A particle in a convex triangle

The vertices are A(0, 0), B(6, 1) and C(2, 2). Bound the lowest eigenvalue λ of the continuum −∇² with hard walls.

Bounds are rounded outwards (lower ones down, upper ones up), and mean energies are rounded up. Gaps and errors come from the printed bounds.

Each side has a linear function d that vanishes on it, and a point's distance from it is d/|∇d|.

side | function | length | value at (2, 1) | length/distance
AB | d₁ = 6y − x | √37 | 4 | 37/4
BC | d₂ = 10 − x − 4y | √17 | 4 | 17/4
CA | d₃ = x − y | 2√2 | 1 | 4

The area is S = 5, the perimeter P = 13.034, and the last column adds up to Q = 17.500. As d₁ + d₂ + 2d₃ = 10, the inradius is R ≤ 10/(√37 + √17 + 2√2) ≤ 0.7673. With j = 2.4048255… the first zero of J₀, the classical inequalities for convex regions give:

name | inequality | bound
Hersch | λ ≥ (π/2R)² | 4.190
Makai | λ ≥ (πP/4S)² | 4.191
Faber–Krahn | λ ≥ πj²/S | 3.633
Pólya–Szegő | λ ≤ j²Q/2S | 10.13
Pólya | λ ≤ (πP/2S)² | 16.77

Next, |∇ψ|² = (1/5)(∂xψ − 2∂yψ)² + (1/5)(2∂xψ + ∂yψ)². The longest chords in these directions are (10/13)×(1, −2) (between C and (36/13, 6/13)) and (5/3)×(2, 1) (between A and (10/3, 5/3)). On a chord t×v, the squared derivative along v costs at least π²/t², so λ ≥ π²(169/500 + 9/125) ≥ 4.046.

Barta's bound is the infimum of −∇²φ/φ for a positive φ. With φ = d₁ d₂^0.7 d₃^0.6 that ratio is

3.57/d₂² + 0.48/d₃² + 32.2/(d₁d₂) + 8.4/(d₁d₃) − 2.52/(d₂d₃).

Exact Bernstein coefficients on 28 triangles show it to be at least 3.84. At (2.3, 1.2), where d = (4.9, 2.9, 1.1), it is 3.856. This bound is below Makai's.

Crouzeix–Raviart elements prove λ₂ ≥ 10.6, so Temple's bound is mean − variance/(10.6 − mean). The trial states are d₁d₂d₃ times a polynomial. The mean energy and variance below belong to the polynomial that is best for Temple, and Rayleigh's upper bound has its own.

degree | terms | mean | variance | Temple | Rayleigh | gap/Rayleigh | time
0 | 1 | 8.681 | 69.3 | no bound | 8.681 | – | 4 ms
1 | 3 | 7.401 | 26.2 | no bound | 7.354 | – | 5 ms
2 | 6 | 7.088 | 9.677 | 4.332 | 6.816 | 36% | 6 ms
4 | 15 | 6.666 | 2.27 | 6.088 | 6.515 | 6.6% | 10 ms
6 | 28 | 6.5721 | 0.981 | 6.328 | 6.478 | 2.3% | 20 ms
8 | 45 | 6.573 | 0.748 | 6.387 | 6.47454 | 1.4% | 30 ms

Lehmann–Goerisch with 481 quintic finite-element functions gives 6.474110 ≤ λ ≤ 6.474119. Measured from the latter, Temple's error at degree 8 is about 210 times Rayleigh's. At C, with 121.0°, ψ grows as r^1.49, but these polynomials as r².